Lattice gas on a chain with the infinite-range repulsion 1296/r⁴, altered at short range

Each site of an infinite chain holds at most one classical particle, and every pair at distance r costs V(r) = 1296/r⁴, except that V(3) = 5. Bound the least energy per site, E₀, over all configurations of density θ = 1/5, 1/4, 5/11 or 2/3.

Bounds, including those on the terms of a sum, are rounded outwards (lower ones down, upper ones up) after allowing for numerical error, so even a round value can move by one in the last place. Gaps come from the printed bounds.

Number the particles along the chain. The distance from one to its k-th successor is an integer with mean k/θ. If a potential U is convex, Jensen's inequality says that it costs least when that distance takes only the two nearest integers. Summing over k gives Hubbard's lower bound.

Here V = 1296, 81, 5, 81/16, 2.0736, 1, … is not convex, as its second difference is −3.0514 at r = 4. The greatest convex U below V differs from it in U(4) = 3.5368.

Another bound treats distances below R exactly, by a linear program over the frequencies of R-site windows. The positive tail can be dropped, or kept as a convex potential by extending it linearly inwards. For R = 4 the extension is 14.0292, 11.0403 and 8.0514 at r = 1, 2 and 3, which leaves 1281.9708, 69.9597 and −3.0514 for the windows. Hubbard's bound on the convex part is then added to theirs.

At θ = 1/5, k = 1 costs at least U(5) = 2.0736 per particle. Each further step in k adds 5 to the distances, and all those terms add at least 0.17070. The sum, times θ, gives E₀ ≥ 0.44886. Particles at ⌊k/θ⌋ repeat 10000 and have just these distances, at all of which U = V, so they are a ground state, and the same series, rounded up, gives E₀ ≤ 0.44887.

At θ = 1/4, k = 1 costs at least U(4) = 3.5368 per particle. Each further step in k adds 4 to the distances, and all those terms add at least 0.41676. The sum, times θ, gives E₀ ≥ 0.98839. The most even pattern, 1000 repeated, has E ≤ 1.36982. Repeating 10010000 does better, with E ≤ 0.98957. So Hubbard's bound leaves a gap of 0.12% of that energy. The table gives the lower bounds from windows, with their gaps.

R | tail dropped | tail kept
4 | 0 (100%) | 0.60696 (39%)
6 | 0.83333 (16%) | 0.98839 (0.12%)
8 | 0.88419 (11%) | 0.98839 (0.12%)
10 | 0.96330 (2.7%) | 0.98839 (0.12%)

So 0.98839 ≤ E₀ ≤ 0.98957.

At θ = 5/11, k = 1 to 5 cost at least (4U(2) + U(3))/5 = 65.8, (3U(4) + 2U(5))/5 ≥ 2.9515, (2U(6) + 3U(7))/5 ≥ 0.7238, (U(8) + 4U(9))/5 ≥ 0.2213 and U(11) ≥ 0.0885 per particle. Each further 5 in k adds 11 to the distances, and all those terms add at least 0.1098. The sum, times θ, gives E₀ ≥ 31.770. The most even pattern, 10101010100 repeated, has E ≤ 32.187. No period of up to 18 sites does better. So Hubbard's bound leaves a gap of 1.3%.

R | tail dropped | tail kept
4 | 29.909 (7.1%) | 32.186 (0.0031%)
6 | 31.666 (1.6%) | 32.186 (0.0031%)
8 | 31.988 (0.62%) | 32.186 (0.0031%)
10 | 32.089 (0.30%) | 32.186 (0.0031%)

So 32.186 ≤ E₀ ≤ 32.187, which meet to within rounding.

At θ = 2/3, k = 1 to 2 cost at least (U(1) + U(2))/2 = 688.5 and U(3) = 5 per particle. Each further 2 in k adds 3 to the distances, and all those terms add at least 4.74. The sum, times θ, gives E₀ ≥ 465.49. The most even pattern, 110 repeated, has E ≤ 466.01. No period of up to 18 sites does better. So Hubbard's bound leaves a gap of 0.11%.

R | tail dropped | tail kept
4 | 462.33 (0.79%) | 466.00 (0.0021%)
6 | 464.71 (0.28%) | 466.00 (0.0021%)
8 | 465.55 (0.099%) | 466.00 (0.0021%)
10 | 465.79 (0.047%) | 466.00 (0.0021%)

So 466.00 ≤ E₀ ≤ 466.01, which meet to within rounding.

The linear programs took 0.4 s.